Local energies for atoms coupled to cavities on a graph of five sites and five bonds

The bonds ⟨ij⟩ are 1–2, 1–3, 2–3, 3–4, 4–5. N bosonic excitations hop by −Σ t(bᵢ†bⱼ + bⱼ†bᵢ). On site 5 a two-level atom holds at most one, at energy δ, and elsewhere a cavity holds any number, at energy 0. Enclose the lowest eigenvalue E₀ for
  (a) N = 2; t = 1 on 3–4 and 2 elsewhere; δ = 4
  (b) N = 2; t = 1; δ = −6
  (c) N = 2; t = 1; δ = 4

Bounds are rounded outwards (lower ones down, upper ones up). Percentages come from the rounded numbers as printed.

(a) Use the symmetric wavefunction ψ of the N positions, labelled by the sites' occupations. A hop from a site with n bosons then carries a factor n. No off-diagonal element is positive, so by Perron–Frobenius some ground state is nonnegative and has every symmetry. Up to the site permutation (1 2), the amplitudes (with their weights) are ψ₁ on 20000 (2), ψ₂ on 11000 (2), ψ₃ on 10100 (4), ψ₄ on 10010 (4), ψ₅ on 10001 (4), ψ₆ on 00200 (1), ψ₇ on 00110 (2), ψ₈ on 00101 (2), ψ₉ on 00020 (1), ψ₁₀ on 00011 (2). The weight w counts the configurations that share an amplitude, times N!/Π nᵢ!. H is symmetric for the squared norm Σ wψ², and ⟨H⟩ = Σ wψ(Hψ)/Σ wψ². On the amplitudes, H acts as
  (Hψ)₁ = −4ψ₂ − 4ψ₃
  (Hψ)₂ = −4ψ₁ − 4ψ₃
  (Hψ)₃ = −2ψ₁ − 2ψ₂ − 2ψ₃ − ψ₄ − 2ψ₆
  (Hψ)₄ = −ψ₃ − 2ψ₄ − 2ψ₅ − 2ψ₇
  (Hψ)₅ = −2ψ₄ + 2ψ₅ − 2ψ₈
  (Hψ)₆ = −8ψ₃ − 2ψ₇
  (Hψ)₇ = −4ψ₄ − ψ₆ − 2ψ₈ − ψ₉
  (Hψ)₈ = −4ψ₅ − 2ψ₇ + 4ψ₈ − ψ₁₀
  (Hψ)₉ = −2ψ₇ − 4ψ₁₀
  (Hψ)₁₀ = −ψ₈ − 2ψ₉ + 4ψ₁₀
The row sums are −8, −8, −9, −7, −2, −10, −8, −3, −6, 1, so E₀ ≥ −10 (Gershgorin).

For any positive ψ, the lowest level is a weighted average of the entry-by-entry ratios Hψ/ψ, as the overlap of ψ with that nonnegative ground state shows. So the least ratio is a lower bound (Barta), while ⟨H⟩ is an upper bound. ψ = (6, 6, 6, 2, 1, 6, 2, 1, 1, 1) gives Hψ = (−48, −48, −50, −16, −4, −52, −17, −5, −8, 1), with ratios of about −8, −8, −8.33, −8, −4, −8.67, −8.5, −5, −8, 1. The least gives E₀ ≥ −26/3 ≥ −8.6667, and ⟨H⟩ = (−576 − 576 − 1200 − 128 − 16 − 312 − 68 − 10 − 8 + 2)/(72 + 72 + 144 + 16 + 4 + 36 + 8 + 2 + 1 + 2) = −964/119 ≤ −8.1008.

ψ = (17, 17, 18, 6, 2, 19, 6, 2, 2, 1) gives Hψ = (−140, −140, −148, −46, −12, −156, −49, −13, −16, −2), with ratios of about −8.24, −8.24, −8.22, −7.67, −6, −8.21, −8.17, −6.5, −8, −2. The least gives E₀ ≥ −140/17 ≥ −8.2353, and ⟨H⟩ = (−4760 − 4760 − 10656 − 1104 − 96 − 2964 − 588 − 52 − 32 − 4)/(578 + 578 + 1296 + 144 + 16 + 361 + 72 + 8 + 4 + 2) ≤ −8.1778.

Hence −8.2353 ≤ E₀ ≤ −8.1778, a gap of 0.70% of the trial energy's depth below the best unsymmetrized configuration (at 0). Numerically (uncertified) E₀ ≈ −8.1909, so the lower bound has 77% of the slack.

(b) Now
  (Hψ)₁ = −2ψ₂ − 2ψ₃
  (Hψ)₂ = −2ψ₁ − 2ψ₃
  (Hψ)₃ = −ψ₁ − ψ₂ − ψ₃ − ψ₄ − ψ₆
  (Hψ)₄ = −ψ₃ − ψ₄ − ψ₅ − ψ₇
  (Hψ)₅ = −ψ₄ − 7ψ₅ − ψ₈
  (Hψ)₆ = −4ψ₃ − 2ψ₇
  (Hψ)₇ = −2ψ₄ − ψ₆ − ψ₈ − ψ₉
  (Hψ)₈ = −2ψ₅ − ψ₇ − 6ψ₈ − ψ₁₀
  (Hψ)₉ = −2ψ₇ − 2ψ₁₀
  (Hψ)₁₀ = −ψ₈ − ψ₉ − 6ψ₁₀
The row sums are −4, −4, −5, −4, −9, −6, −5, −10, −4, −8, so E₀ ≥ −10.

ψ = (1, 1, 1, 1, 4, 1, 2, 5, 2, 3) gives Hψ = (−4, −4, −5, −8, −34, −8, −10, −43, −10, −25), with ratios of about −4, −4, −5, −8, −8.5, −8, −5, −8.6, −5, −8.33. The least gives E₀ ≥ −43/5 = −8.6, and ⟨H⟩ = (−8 − 8 − 20 − 32 − 544 − 8 − 40 − 430 − 20 − 150)/(2 + 2 + 4 + 4 + 64 + 1 + 8 + 50 + 4 + 18) = −1260/157 ≤ −8.0254.

ψ = (1, 1, 1, 3, 17, 2, 4, 20, 4, 10) gives Hψ = (−4, −4, −8, −25, −142, −12, −32, −168, −28, −84), with ratios of about −4, −4, −8, −8.33, −8.35, −6, −8, −8.4, −7, −8.4. The least gives E₀ ≥ −42/5 = −8.4, and ⟨H⟩ = (−8 − 8 − 32 − 300 − 9656 − 24 − 256 − 6720 − 112 − 1680)/(2 + 2 + 4 + 36 + 1156 + 4 + 32 + 800 + 16 + 200) = −4699/563 ≤ −8.3463.

Hence −8.4 ≤ E₀ ≤ −8.3463, a gap of 2.3% of the trial energy's depth below the best unsymmetrized configuration (at −6). Numerically E₀ ≈ −8.3571, so the lower bound has 80% of the slack.

(c) Now
  (Hψ)₁ = −2ψ₂ − 2ψ₃
  (Hψ)₂ = −2ψ₁ − 2ψ₃
  (Hψ)₃ = −ψ₁ − ψ₂ − ψ₃ − ψ₄ − ψ₆
  (Hψ)₄ = −ψ₃ − ψ₄ − ψ₅ − ψ₇
  (Hψ)₅ = −ψ₄ + 3ψ₅ − ψ₈
  (Hψ)₆ = −4ψ₃ − 2ψ₇
  (Hψ)₇ = −2ψ₄ − ψ₆ − ψ₈ − ψ₉
  (Hψ)₈ = −2ψ₅ − ψ₇ + 4ψ₈ − ψ₁₀
  (Hψ)₉ = −2ψ₇ − 2ψ₁₀
  (Hψ)₁₀ = −ψ₈ − ψ₉ + 4ψ₁₀
The row sums are −4, −4, −5, −4, 1, −6, −5, 0, −4, 2, so E₀ ≥ −6.

ψ = (3, 3, 4, 3, 1, 5, 3, 1, 2, 1) gives Hψ = (−14, −14, −18, −11, −1, −22, −14, −2, −8, 1), with ratios of about −4.67, −4.67, −4.5, −3.67, −1, −4.4, −4.67, −2, −4, 1. The least gives E₀ ≥ −14/3 ≥ −4.6667, and ⟨H⟩ = (−84 − 84 − 288 − 132 − 4 − 110 − 84 − 4 − 16 + 2)/(18 + 18 + 64 + 36 + 4 + 25 + 18 + 2 + 4 + 2) = −804/191 ≤ −4.2094.

ψ = (9, 9, 11, 6, 2, 13, 7, 2, 4, 1) gives Hψ = (−40, −40, −48, −26, −2, −58, −31, −4, −16, −2), with ratios of about −4.44, −4.44, −4.36, −4.33, −1, −4.46, −4.43, −2, −4, −2. The least gives E₀ ≥ −58/13 ≥ −4.4616, and ⟨H⟩ = (−720 − 720 − 2112 − 624 − 16 − 754 − 434 − 16 − 64 − 4)/(162 + 162 + 484 + 144 + 16 + 169 + 98 + 8 + 16 + 2) = −5464/1261 ≤ −4.3330.

Hence −4.4616 ≤ E₀ ≤ −4.3330, a gap of 3.0% of the trial energy's depth below the best unsymmetrized configuration (at 0). Numerically E₀ ≈ −4.3677, so the lower bound has 73% of the slack.